H₄³⁺ as a chain with a short middle bond, lowest δ state: a lower bound from the local energy of a combination of Slater functions

An electron moves around these fixed nuclei, with positions (x, y, z) in bohr:
  1: charge 1 at (0, 0, −14.4)
  2: charge 1 at (0, 0, −4)
  3: charge 1 at (0, 0, 4)
  4: charge 1 at (0, 0, 14.4)
E is the lowest level that is odd in x and y. In atomic units, without the constant repulsion between the nuclei, H = −∇²/2 + V, where V is the sum over the nuclei of −(charge)/(distance from the nucleus). The lowest such state is χ = xy times a positive function, as it has no nodes beyond those that its symmetry forces. Since ∇²χ = 0, ∇²(χf) = χΔf, where Δf = ∇²f + 2∇χ·∇f/χ.
A variational calculation with many Gaussians gives E ≈ −0.2922 (computed). The task is to prove a lower bound without a basis set.

Terms that are alike share a coefficient, and are written as sums:
  Σ is over all the nuclei
  Σ_A is over nuclei 1 and 4
  Σ_B is over nuclei 2 and 3
  Σ_K is over the pair (2, 3), 8.0 apart
  Σ_L is over the pairs (1, 2) and (4, 3), 10 apart
Inside a sum, a is the electron's distance from the first nucleus and b from the second. So |∇a| = 1 and Δa = 6/a, and c = ∇a·∇b is the cosine of the angle between the directions to the two nuclei. Also r² = x² + y² + z².

For a positive function P, which may have cusps but no kink across a surface, the local energy of φ = χP is
  W = Hφ/φ = V − ΔP/(2P).
For any state ψ of this symmetry, integration by parts gives ⟨ψ|H − W|ψ⟩ = ∫|∇ψ − ψ∇φ/φ|²/2 ≥ 0, so E ≥ inf W (Barta's inequality). If P is a linear combination of fixed functions, W ≥ a given bound is one linear constraint on the coefficients for each point, so the best bound comes from linear programs, and needs no integrals. Only a few constraints are active. Adding a multiple of f to P changes W at the rate ((V − W)f − Δf/2)/P. The sum of these rates, weighted by the active constraints' Lagrange multipliers, is the rate at which the best bound starts to change, so it gives the coefficient's sign. The exception is an f that outgrows P far away, as a negative coefficient would then make P negative. Limits are for ε → 0⁺. Where W diverges, the constraint is that its leading coefficient is not negative, and the rates are those of that coefficient. The rates use the printed coefficients. Multipliers and optimized values are only computed. The multipliers add up to 1, apart from those where W diverges, and negligible ones are left out. “Proved” means that P > 0 and W ≥ the bound were verified for all configurations by interval arithmetic on boxes, with 1/r as a coordinate far away, and with each pole bounded through its coefficient. Proved bounds are rounded down, and the gaps and their percentages come from the bounds and E as printed.

Far away, W tends to −k²/2 if P falls off as exp(−kr), so the bound can only approach E if k ≤ √(−2E) ≈ 0.764. Start with equal orbitals on all the nuclei, P = Σ(exp(−0.72a)). At a nucleus, W has a pole with coefficient 2.16/P minus the charge. For one nucleus of each kind:
  nucleus 1: P ≈ 1.001, coefficient 1.158
  nucleus 2: P ≈ 1.004, coefficient 1.151
No pole is negative, and E ≥ −0.366 is proved, which leaves a gap of 0.074 to the computed E. W is lowest at (5, 0, 0), 6.4 from nuclei 2 and 3, which is constraint (1).

Each new term comes from a scan of simple ones, with exponents and constants sized from the variational calculation. Every candidate in turn is added, with all the coefficients roughly optimized, and is set aside if that fails or makes them very large. One of the rest is picked by how close its bound comes to the computed E, with a penalty for a long formula. The other candidates shown are sampled afterwards, favouring those that gain, but leaving out any that beat it or nearly tie. Pairs of the candidates shown are tried too, though some may be skipped. A pair is kept only if it looks clearly better than those tried that include the term picked and have no tiny coefficient. The search also tries dropping a term that it added earlier. These tries are reported only when they are adopted.

Round 1. About 70 candidates are tried for a term βf, including these:
  f = Σ_B(a² exp(−2a)), Δf = Σ_B((14 − 20a + 4a²) exp(−2a)).
  f = Σ_L(exp(−0.72a)/(20 + b)), Δf = Σ_L((−4.32/(a(20 + b)) + 0.5184/(20 + b) − 6/(b(20 + b)²) + 1.44c/(20 + b)² + 2/(20 + b)³) exp(−0.72a)).
  f = Σ_K((a + b)² exp(−0.36a − 0.36b)), Δf = Σ_K((12(a + b)/a − 2.16(a + b)²/a + 12(a + b)/b − 2.16(a + b)²/b + 4(1 + c) − 2.88(1 + c)(a + b) + 0.2592(1 + c)(a + b)²) exp(−0.36a − 0.36b)). It outgrows P far away, so β ≥ 0.
  f = z² exp(−0.72√(30 + r²))/(30 + r²), Δf = (2/(30 + r²) − 7.92z²/((30 + r²)√(30 + r²)) − 22z²/(30 + r²)² + 0.5184r²z²/(30 + r²)² + 3.6r²z²/((30 + r²)²√(30 + r²)) + 8r²z²/(30 + r²)³) exp(−0.72√(30 + r²)).
  f = z² exp(−√(30 + r²)), Δf = (2 + r²z²/(30 + r²) + r²z²/((30 + r²)√(30 + r²)) − 11z²/√(30 + r²)) exp(−√(30 + r²)).
With all the coefficients optimized again:
  f | rate at (1) | best β | bound
  Σ_B(a² exp(−2a)) | −0.0078 | −1.4 | −0.362
  Σ_L(exp(−0.72a)/(20 + b)) | −0.000013 | no gain (meaning under about 1% of what is left to gain)
  Σ_K((a + b)² exp(−0.36a − 0.36b)) | 6.3 | 0.00081 | −0.363
  z² exp(−0.72√(30 + r²))/(30 + r²) | −0.0044 | −3.5 | −0.353
  z² exp(−√(30 + r²)) | −0.030 | −0.67 | −0.351
Keep z² exp(−√(30 + r²)), so that P = Σ(exp(−0.72a)) + βz² exp(−√(30 + r²)).
With β = −0.7, E ≥ −0.351 is proved, which leaves a gap of 0.059.
At the optimum, the active constraints are:
  (1) (6.2, 0, 8.8), 7.8 from nucleus 3: multiplier 0.99
  (2) (9, 0, 0), 9.8 from nuclei 2 and 3: multiplier 0.01

Round 2. About 70 candidates are tried for a term γf, including these:
  f = Σ_L((a + b)² exp(−0.36a − 0.36b)), Δf = Σ_L((12(a + b)/a − 2.16(a + b)²/a + 12(a + b)/b − 2.16(a + b)²/b + 4(1 + c) − 2.88(1 + c)(a + b) + 0.2592(1 + c)(a + b)²) exp(−0.36a − 0.36b)). It outgrows P far away, so γ ≥ 0.
  f = Σ_B(a exp(−0.72a)), Δf = Σ_B((6/a − 5.76 + 0.5184a) exp(−0.72a)). It outgrows P far away, so γ ≥ 0.
  f = Σ_L((b² − a²) exp(−b)), Δf = Σ_L((6a²/b − 10b − a² + 4ac + b²) exp(−b)).
  f = Σ_A(a² exp(−0.72a)), Δf = Σ_A((14 − 7.2a + 0.5184a²) exp(−0.72a)). It outgrows P far away, so γ ≥ 0.
  f = Σ_K((a − b)² exp(−0.36a − 0.36b)), Δf = Σ_K((12(a − b)/a − 2.16(a − b)²/a − 12(a − b)/b − 2.16(a − b)²/b + 4(1 − c) + 0.2592(1 + c)(a − b)²) exp(−0.36a − 0.36b)).
  f = Σ_L(b exp(−0.72a)), Δf = Σ_L((6/b − 4.32b/a + 0.5184b − 1.44c) exp(−0.72a)). It outgrows P far away, so γ ≥ 0.
With all the coefficients optimized again:
  f | rates at (1), (2) | weighted sum | best γ | bound
  Σ_L((a + b)² exp(−0.36a − 0.36b)) | 15, 1.2 | 15 | 0.0093 | −0.342
  Σ_B(a exp(−0.72a)) | 0.24, 0.31 | 0.24 | 0.43 | −0.326
  Σ_L((b² − a²) exp(−b)) | 0.96, 1.5 | 0.97 | 0.0054 | −0.346
  Σ_A(a² exp(−0.72a)) | 1.9, −0.071 | 1.9 | 0.0013 | −0.349
  Σ_K((a − b)² exp(−0.36a − 0.36b)) | 0.021, −0.33 | 0.017 | no gain
  Σ_L(b exp(−0.72a)) | −0.14, −0.0042 | −0.14 | no gain
Keep Σ_B(a exp(−0.72a)), so that P = Σ(exp(−0.72a)) + βz² exp(−√(30 + r²)) + γ Σ_B(a exp(−0.72a)).
With γ = 0.4 and β = −7.9, E ≥ −0.327 is proved, which leaves a gap of 0.035.
At the optimum, the active constraints are:
  (1) (0, 0, 9.6), 4.8 from nucleus 4: multiplier 0.77
  (2) (5, 0, 3), 5.1 from nucleus 3: multiplier 0.23
  (3) (ε, 0, 4), on nucleus 3: the coefficient of 1/ε in W, multiplier 0.0019

Round 3. About 60 candidates are tried for a term δf, including these:
  f = Σ_A(exp(−a)), Δf = Σ_A((1 − 6/a) exp(−a)).
  f = Σ_L((a − b)² exp(−0.36a − 0.36b)), Δf = Σ_L((12(a − b)/a − 2.16(a − b)²/a − 12(a − b)/b − 2.16(a − b)²/b + 4(1 − c) + 0.2592(1 + c)(a − b)²) exp(−0.36a − 0.36b)).
  f = Σ_L(exp(−0.5a − 0.5b)), Δf = Σ_L((−3/a − 3/b + 0.5 + 0.5c) exp(−0.5a − 0.5b)).
  f = Σ_K((a − b) exp(−0.72a) + (b − a) exp(−0.72b)), Δf = Σ_K((6/a − 4.32(a − b)/a − 6/b + 1.44(c − 1) + 0.5184(a − b)) exp(−0.72a) + (−6/a + 6/b − 4.32(b − a)/b + 1.44(c − 1) + 0.5184(b − a)) exp(−0.72b)).
  f = Σ_L(ab exp(−0.36a − 0.36b)), Δf = Σ_L((6a/b + 6b/a − 0.72a(4 + c) − 0.72b(4 + c) + 2c + 0.2592ab(1 + c)) exp(−0.36a − 0.36b)). It outgrows P far away, so δ ≥ 0.
  f = Σ_L((b² − a²) exp(−2b)), Δf = Σ_L((12a²/b − 20b − 4a² + 8ac + 4b²) exp(−2b)).
With all the coefficients optimized again:
  f | rates at (1), (2), (3) | weighted sum | best δ | bound
  Σ_A(exp(−a)) | −0.0054, −0.000024, −0.000039 | −0.0042 | −0.58 | −0.324
  Σ_L((a − b)² exp(−0.36a − 0.36b)) | −1.1, 0.065, 1.6 | −0.83 | −0.11 | −0.314
  Σ_L(exp(−0.5a − 0.5b)) | 0.029, −0.00026, 0.0025 | 0.022 | 2.3 | −0.320
  Σ_K((a − b) exp(−0.72a) + (b − a) exp(−0.72b)) | 0.017, 0.022, −13 | −0.0066 | no gain
  Σ_L(ab exp(−0.36a − 0.36b)) | 0.43, −0.047, −0.86 | 0.32 | 0.052 | −0.315
  Σ_L((b² − a²) exp(−2b)) | 0.0057, 0.068, −610 | −1.1 | −0.00071 | −0.326
Keep Σ_L((a − b)² exp(−0.36a − 0.36b)), so that P = Σ(exp(−0.72a)) + βz² exp(−√(30 + r²)) + γ Σ_B(a exp(−0.72a)) + δ Σ_L((a − b)² exp(−0.36a − 0.36b)).
With δ = −0.1, γ = 0.35 and β = −4, E ≥ −0.314 is proved, which leaves a gap of 0.022.
At the optimum, the active constraints are:
  (1) (12.5, 0, 0), 13 from nuclei 2 and 3: multiplier 0.63
  (2) (6.6, 0, 3), 6.7 from nucleus 3: multiplier 0.34
  (3) (9, 0, 13.5), 9.0 from nucleus 4: multiplier 0.03
  (4) (ε, 0, 4), on nucleus 3: the coefficient of 1/ε in W, multiplier 0.0038

Round 4. So far k = 0.72. Try other values in P = Σ(exp(−ka)) + βz² exp(−√(30 + r²)) + γ Σ_B(a exp(−ka)) + δ Σ_L((a − b)² exp(−0.5ka − 0.5kb)), optimizing the coefficients for each:
  k = 0.55: −0.3196
  k = 0.61: −0.3136
  k = 0.66: −0.3073
  k = 0.71: −0.3109
  k = 0.72: −0.3136
  k = 0.76: −0.3288
Keep k = 0.66, so that P = Σ(exp(−0.66a)) + βz² exp(−√(30 + r²)) + γ Σ_B(a exp(−0.66a)) + δ Σ_L((a − b)² exp(−0.33a − 0.33b)).
With δ = −0.12, γ = 0.25 and β = −2.7, E ≥ −0.3077 is proved, which leaves a gap of 0.016.

Round 5. About 60 candidates are tried for a term ηf, including these:
  f = exp(−0.66√(30 + r²)), Δf = (0.4356r²/(30 + r²) + 0.66r²/((30 + r²)√(30 + r²)) − 4.62/√(30 + r²)) exp(−0.66√(30 + r²)).
  f = Σ_K((a − b) exp(−0.66a) + (b − a) exp(−0.66b)), Δf = Σ_K((6/a − 3.96(a − b)/a − 6/b + 1.32(c − 1) + 0.4356(a − b)) exp(−0.66a) + (−6/a + 6/b − 3.96(b − a)/b + 1.32(c − 1) + 0.4356(b − a)) exp(−0.66b)).
  f = Σ_K((a + b)² exp(−0.33a − 0.33b)), Δf = Σ_K((12(a + b)/a − 1.98(a + b)²/a + 12(a + b)/b − 1.98(a + b)²/b + 4(1 + c) − 2.64(1 + c)(a + b) + 0.2178(1 + c)(a + b)²) exp(−0.33a − 0.33b)). It outgrows P far away, so η ≥ 0.
  f = Σ_K(exp(−0.33a − 0.33b)), Δf = Σ_K((−1.98/a − 1.98/b + 0.2178(1 + c)) exp(−0.33a − 0.33b)).
  f = z² exp(−√(100 + r²)), Δf = (2 + r²z²/(100 + r²) + r²z²/((100 + r²)√(100 + r²)) − 11z²/√(100 + r²)) exp(−√(100 + r²)).
  f = Σ_A(a exp(−0.66a)), Δf = Σ_A((6/a − 5.28 + 0.4356a) exp(−0.66a)).
With all the coefficients optimized again:
  f | best η | bound
  exp(−0.66√(30 + r²)) | 6.8 | −0.2978
  Σ_K((a − b) exp(−0.66a) + (b − a) exp(−0.66b)) | 0.039 | −0.3050
  Σ_K((a + b)² exp(−0.33a − 0.33b)) | no gain
  Σ_K(exp(−0.33a − 0.33b)) | 3.8 | −0.3024
  z² exp(−√(100 + r²)) | −16 | −0.3071
  Σ_A(a exp(−0.66a)) | no gain
Keep exp(−0.66√(30 + r²)), so that P = Σ(exp(−0.66a)) + βz² exp(−√(30 + r²)) + γ Σ_B(a exp(−0.66a)) + δ Σ_L((a − b)² exp(−0.33a − 0.33b)) + η exp(−0.66√(30 + r²)).
With η = 7, δ = −0.09, γ = 0.23 and β = −0.2, E ≥ −0.298 is proved, which leaves a gap of 0.0058.

Round 6. The term z² exp(−√(30 + r²)) now adds little, as the others alone can reach −0.2979.
Drop it, so that P = Σ(exp(−0.66a)) + γ Σ_B(a exp(−0.66a)) + δ Σ_L((a − b)² exp(−0.33a − 0.33b)) + η exp(−0.66√(30 + r²)).
With η = 7.4, δ = −0.09 and γ = 0.23, E ≥ −0.298 is proved, which leaves a gap of 0.0058.

Round 7. About 60 candidates are tried for a term βf, including these:
  f = Σ_B(exp(−a)), Δf = Σ_B((1 − 6/a) exp(−a)).
  f = Σ_K(exp(−0.33a − 0.66b) + exp(−0.66a − 0.33b)), Δf = Σ_K((−1.98/a − 3.96/b + 0.1089(5 + 4c)) exp(−0.33a − 0.66b) + (−3.96/a − 1.98/b + 0.1089(5 + 4c)) exp(−0.66a − 0.33b)).
  f = Σ_L(exp(−0.33a − 0.66b)), Δf = Σ_L((−1.98/a − 3.96/b + 0.1089(5 + 4c)) exp(−0.33a − 0.66b)).
  f = Σ_A(a² exp(−0.66a)), Δf = Σ_A((14 − 6.6a + 0.4356a²) exp(−0.66a)). It outgrows P far away, so β ≥ 0.
  f = Σ_K((a + b)² exp(−0.33a − 0.33b)). It outgrows P far away, so β ≥ 0.
  f = Σ_L(exp(−0.66b)/(5 + a)), Δf = Σ_L((−3.96/(b(5 + a)) + 0.4356/(5 + a) − 6/(a(5 + a)²) + 1.32c/(5 + a)² + 2/(5 + a)³) exp(−0.66b)).
  f = Σ_K(exp(−a − b)), Δf = Σ_K((−6/a − 6/b + 2 + 2c) exp(−a − b)).
With all the coefficients optimized again:
  f | best β | bound
  Σ_B(exp(−a)) | 0.31 | −0.2975
  Σ_K(exp(−0.33a − 0.66b) + exp(−0.66a − 0.33b)) | 0.078 | −0.2978
  Σ_L(exp(−0.33a − 0.66b)) | no gain
  Σ_A(a² exp(−0.66a)) | no gain
  Σ_K((a + b)² exp(−0.33a − 0.33b)) | 0.00035 | −0.2978
  Σ_L(exp(−0.66b)/(5 + a)) | no gain
  Σ_K(exp(−a − b)) | 510 | −0.2970
Keep Σ_K(exp(−a − b)), so that P = Σ(exp(−0.66a)) + γ Σ_B(a exp(−0.66a)) + δ Σ_L((a − b)² exp(−0.33a − 0.33b)) + η exp(−0.66√(30 + r²)) + β Σ_K(exp(−a − b)).
With β = 500, η = 9.8, δ = −0.075 and γ = 0.285, E ≥ −0.2971 is proved, which leaves a gap of 0.0049.
At the optimum, the active constraints are:
  (1) (9, 0, 0), 9.8 from nuclei 2 and 3: multiplier 0.551
  (2) (8, 0, 6), 8.2 from nucleus 3: multiplier 0.4
  (3) (6.7, 0, 11.5), 7.3 from nucleus 4: multiplier 0.04
  (4) (0, 0, 5.1), 1.1 from nucleus 3: multiplier 0.009

Round 8. About 60 candidates are tried for a term ζf, including these:
  f = Σ_B(a² exp(−0.66a)), Δf = Σ_B((14 − 6.6a + 0.4356a²) exp(−0.66a)). It outgrows P far away, so ζ ≥ 0.
  f = Σ_K(exp(−0.33a − 0.33b)).
  f = z² exp(−0.66√(30 + r²))/(30 + r²), Δf = (2/(30 + r²) − 7.26z²/((30 + r²)√(30 + r²)) − 22z²/(30 + r²)² + 0.4356r²z²/(30 + r²)² + 3.3r²z²/((30 + r²)²√(30 + r²)) + 8r²z²/(30 + r²)³) exp(−0.66√(30 + r²)).
  f = Σ_L(exp(−0.528a − 0.132b)), Δf = Σ_L((−3.168/a − 0.792/b + 0.017424(17 + 8c)) exp(−0.528a − 0.132b)).
  f = Σ_L(b² exp(−0.66a)), Δf = Σ_L((14 − 3.96b²/a + 0.4356b² − 2.64bc) exp(−0.66a)). It outgrows P far away, so ζ ≥ 0.
  f = Σ_A(exp(−0.66a)), Δf = Σ_A((0.4356 − 3.96/a) exp(−0.66a)).
  f = Σ_B(a² exp(−a)), Δf = Σ_B((14 − 10a + a²) exp(−a)).
With all the coefficients optimized again:
  f | rates at (1), (2), (3), (4) | weighted sum | best ζ | bound
  Σ_B(a² exp(−0.66a)) | 0.31, 0.60, 0.028, −4.3 | 0.37 | 0.010 | −0.2949
  Σ_K(exp(−0.33a − 0.33b)) | −0.00036, −0.0016, −0.0010, −0.0054 | −0.00093 | −1.2 | −0.2959
  z² exp(−0.66√(30 + r²))/(30 + r²) | −0.00044, 0.00029, −0.00015, −0.0028 | −0.00016 | −2.4 | −0.2969
  Σ_L(exp(−0.528a − 0.132b)) | −0.00034, −0.0012, 0.023, −0.0048 | 0.00021 | no gain
  Σ_L(b² exp(−0.66a)) | −0.011, −0.17, −0.70, −0.036 | −0.10 | no gain
  Σ_A(exp(−0.66a)) | −0.00017, −0.0019, 0.012, −0.0034 | −0.00040 | no gain
  Σ_B(a² exp(−a)) | −0.046, −0.032, −0.039, −1.9 | −0.057 | −0.044 | −0.2955
Keep Σ_B(a² exp(−0.66a)), so that P = Σ(exp(−0.66a)) + γ Σ_B(a exp(−0.66a)) + δ Σ_L((a − b)² exp(−0.33a − 0.33b)) + η exp(−0.66√(30 + r²)) + β Σ_K(exp(−a − b)) + ζ Σ_B(a² exp(−0.66a)).
With ζ = 0.01, β = 40, η = 8.2, δ = −0.068 and γ = 0.203, E ≥ −0.295 is proved, which leaves a gap of 0.0028.

In all, P = Σ(exp(−0.66a)) + 0.203 Σ_B(a exp(−0.66a)) − 0.068 Σ_L((a − b)² exp(−0.33a − 0.33b)) + 8.2 exp(−0.66√(30 + r²)) + 40 Σ_K(exp(−a − b)) + 0.01 Σ_B(a² exp(−0.66a))
gives E ≥ −0.295. The gap is 0.96% of the binding energy, −E.